Quantum bond vibrations in a C₂₄H₁₄ skeleton with six six-membered rings

In a Su–Schrieffer–Heeger model without Coulomb terms, 24 π electrons in all, each of spin ½, move on 24 carbon atoms, bonded along 1–2–3–4–5–6–7–8–9–10–1, 3–8, 4–17–16–15–14–5, 6–11–12–13–14, 11–24–23–22–21–12, 13–20–19–18–15. The one-electron matrix h has −t on each of the 29 bonds, and each t is the coordinate of its own untruncated oscillator, with the potential (t − 1)²/κ and the quantum ω. In units of an unstrained bond's hopping, κ = 0.5 and ω = 0.05. Enclose the ground energy E, counted from the free oscillators' zero-point energy.

Bounds are rounded outwards (lower ones down, upper ones up), and both terms of a bond's energy are rounded so as to lower it. The tables' gaps come from the printed numbers.

At t = 1, det(x + h) = (x − 1)(x + 1)(x²² − 28x²⁰ + 334x¹⁸ − 2233x¹⁶ + 9260x¹⁴ − 24889x¹² + 43971x¹⁰ − 50637x⁸ + 36818x⁶ − 15824x⁴ + 3520x² − 289). The occupied Hückel levels are −2.623, −2.245, −2.090, −1.756, −1.575, −1.398, −1.232, −1.128, −1.000, −0.821, −0.742, −0.422, which before rounding give −34.065. A Lewis structure that doubles 1–10, 2–3, 4–17, 5–14, 6–7, 8–9, 11–24, 12–21, 13–20, 15–16, 18–19, 22–23, at t = 1.5, gives E ≤ −12·2.5 = −30.

At any geometry the electrons' energy is at least −tr|X|, with X = h − μ, and tr|X| ≤ tr(A + XA⁻¹X)/2 for every matrix A > 0. That is quadratic in the t's, so H lies above a set of softened harmonic oscillators. For μ = 0 and a diagonal A, each atom adds −A/2. A bond gains −ct², with c the mean of 1/A on its two atoms, and its ground energy is −c/(1 − κc) + (ω/2)(√(1 − κc) − 1).
A = 2.1, as in McClelland's bound, gives E ≥ −24·1.05 − 29(0.625 + 0.0032) = −43.4178. Better, take A = 1.9 on the 14 atoms with two bonds and 2.3 on the ten atoms with three bonds:
nine bonds of type 2–2: c = 10/19, 1 − κc = 14/19, energy −0.7143 − 0.0036
ten bonds of type 2–3: c = 210/437, 1 − κc = 332/437, energy −0.6326 − 0.0033
ten bonds of type 3–3: c = 10/23, 1 − κc = 18/23, energy −0.5556 − 0.0029
So E ≥ −(14·1.9 + 10·2.3)/2 − 9·0.7179 − 10·0.6359 − 10·0.5585 = −43.2051.

From above, relaxing the bonds to t = 1 + κp, with p the bond order, moves the levels to −3.34, −2.89, −2.72, −2.29, −2.07, −1.80, −1.59, −1.47, −1.31, −1.10, −0.98, −0.60, at an elastic cost of 5.131. From the unrounded levels, that determinant gives E ≤ −39.182, and mixing in states with one phonon and one electron–hole pair gives E ≤ −39.218 (30 ms). The unrounded levels' HOMO–LUMO gap goes from 0.843 to 1.201. The tables give upper minus lower bound relative to the upper bound's gain over Hückel, here 5.153. The choice A = |X|, with μ at the Fermi level, makes the inequality exact at one geometry. At the relaxed one its diagonal is 1.76, 1.72, 2.01, 2.00, 1.99, 2.01, 1.62, 2.06, 1.70, 1.77, 2.01, 2.01, 2.01, 2.01, 2.05, 1.70, 1.73, 1.69, 1.78, 1.70, 1.73, 1.77, 1.77, 1.73. The first two rows are worked above, and each later bound is a separate certificate with a full matrix A.
A | E ≥ | gap
a number | −43.4178 | 82%
by number of bonds | −43.2051 | 77%
|X| with every t ≈ 1.29 | −39.366 | 2.9%
|X| at the relaxed geometry | −39.318 | 1.9%
optimized (8 ms) | −39.317 | 1.9%

At the relaxed geometry the comparison potential touches the true one and is convex, so for classical nuclei that geometry is the global minimum (to 10⁻⁶ in energy). The optimized A leaves frequencies of 0.74 to 0.89 times ω. Against the determinant it loses 0.135, 0.42% of that in the potential's minimum and 99.58% in zero-point energy, while the phonon admixture gains 0.036. Uncertified:
bonds | Hückel p | relaxed t | mean t in the lower bound
1–2 | 0.71 | 1.36 | 1.36
1–10 | 0.61 | 1.30 | 1.30
2–3 | 0.58 | 1.29 | 1.29
3–4 | 0.48 | 1.24 | 1.24
3–8 | 0.52 | 1.27 | 1.27
4–5, 11–12 | 0.56 | 1.29 | 1.29
4–17 | 0.54 | 1.26 | 1.26
5–6 | 0.50 | 1.24 | 1.24
5–14, 15–16 | 0.52 | 1.25 | 1.25
6–7 | 0.67 | 1.35 | 1.35
6–11, 12–13 | 0.42 | 1.19 | 1.20
7–8 | 0.55 | 1.27 | 1.27
8–9 | 0.56 | 1.28 | 1.27
9–10 | 0.72 | 1.37 | 1.36
11–24, 12–21 | 0.61 | 1.31 | 1.30
13–14 | 0.54 | 1.27 | 1.27
13–20 | 0.63 | 1.33 | 1.32
14–15 | 0.53 | 1.27 | 1.27
15–18 | 0.57 | 1.29 | 1.29
16–17 | 0.75 | 1.39 | 1.39
18–19 | 0.69 | 1.35 | 1.35
19–20, 22–23 | 0.64 | 1.32 | 1.32
21–22, 23–24 | 0.69 | 1.34 | 1.34

one change | range of relaxed t | E ≥, relaxed A | E ≥, optimized A | E ≤ | gap
ω = 0.03 | as above | −39.264 | −39.264 | −39.204 | 1.2%
ω = 0.3 | as above | −39.991 | −39.971 | −39.374 | 11%
ω = 0.5 | as above | −40.529 | −40.478 | −39.475 | 19%
ω = 1 | as above | −41.876 | −41.693 | −39.677 | 36%
κ = 0.1 | 1.04 to 1.08 | −35.118 | −35.118 | −35.095 | 2.2%
κ = 0.2 | 1.08 to 1.15 | −36.169 | −36.169 | −36.125 | 2.1%
κ = 0.3 | 1.12 to 1.23 | −37.219 | −37.219 | −37.156 | 2.0%
κ = 1.2 | 1.41 to 1.97 | −46.660 | −46.658 | −46.457 | 1.6%
κ = 1.5 | 1.49 to 2.24 | −49.813 | −49.811 | −49.572 | 1.5%